Extinction rate of a population with infection and death by crowding

Each site of an infinite chain is empty (0) or holds a particle (1). Strings of adjacent sites change as follows:
1 → 0 at rate 1
10 → 11 and 01 → 11 at rate 0.5 each
111 → 101 at rate 2
Bound the gap α above the empty state: the supremum of the rates at which the mean particle number decays exponentially from every finite start.

Bounds are rounded outwards (lower ones down, upper ones up). The percentage width comes from the printed bounds.

Let [w] count the occurrences of a pattern w, with * for any site, and let a prime denote the expected rate of change. Empty sites can be eliminated, as in [10] = [1] − [11]. Then
[1]′ = −[11] − 2[111]
[11]′ = [1] − 3[11] + [1*1] − 5[111]
[1*1]′ = [11] − 2[1*1] − [111] + [1**1] − 0.5[1*11] − 0.5[11*1] − 4[1111]
[111]′ = [11] + [1*1] − 7[111] + 0.5[1*11] + 0.5[11*1] − 5[1111]

Lower bounds. These equations need not close. It is enough to find a combination F, at least a multiple of the particle number, with F′ ≤ −γF in every finite configuration; then α ≥ γ.
- F = [1] has F′ = −[11] − 2[111]. On the configurations 1, 11, 101, 111, 1001, 1011, 1101, 1111, −F′/F is 0, 0.50, 0, 1.33, 0, 0.33, 0.33, 1.75. In general −F′ = [11] + 2[111] ≥ 0, which does not show decay.
- F = 50[1] − 19[11] = 31[1] + 19[01] has F′ = −19[1] + 7[11] − 19[1*1] − 5[111]. On the configurations 1, 11, 101, 111, 1001, 1011, 1101, 1111, −F′/F is 0.38, 0.38, 0.57, 0.60, 0.38, 0.53, 0.53, 0.72. In general −F′ − 0.38F = 0.22[11] + 19[101] + 24[111] ≥ 0, so α ≥ 0.38.
- F = 12[1] − 5[11] − 2[1*1] + [111] = 6[1] + 4[01] + 2[001] + [011] has F′ = −5[1] + 2[11] − 4[111] − 2[1**1] + 1.5[1*11] + 1.5[11*1] + 3[1111]. On the configurations 1, 11, 101, 111, 1001, 1011, 1101, 1111, −F′/F is 0.42, 0.42, 0.45, 0.60, 0.50, 0.47, 0.47, 0.58. In general −F′ − 0.41F = 0.08[1] + 0.05[11] + 0.82[101] + 0.41[111] + 4[0111] + 2[1001] + 0.5[1011] + 0.5[1101] ≥ 0, so α ≥ 0.41.

Upper bounds. Ending the process once its particles span more than 3 sites only speeds the decay. The shapes 1, 11, 101, 111 then have the generator G = [[−2,1,0,0], [2,−3,0,1], [2,0,−4,1], [0,2,3,−6]]. The vector f = (20, 26, 18, 20) has −Gf = (14, 18, 12, 14) ≤ 0.700f, so α ≤ 0.700. Widths 2, 4, 6, 9, 12 with f optimized give 1.00, 0.574, 0.489, 0.4625, 0.45858 (the last in 4 s).

An F with F′ ≥ −γF likewise gives α ≤ γ. Linear programs over the patterns up to each length, verified in integers, give:
length | α ≥ | α ≤ | seconds
1 | none | 3.00 | 0.2
2 | 0.381 | 0.838 | 0.2
3 | 0.425 | 0.608 | 0.2
4 | 0.4533 | 0.518 | 0.2
5 | 0.4570 | 0.485 | 0.3
6 | 0.45774 | 0.471 | 0.7
8 | 0.45790 | 0.4613 | 12

So 0.45790 ≤ α ≤ 0.45858, a width of 0.15% of the upper bound. Of the lengths tried, 2 is the first to prove exponential extinction.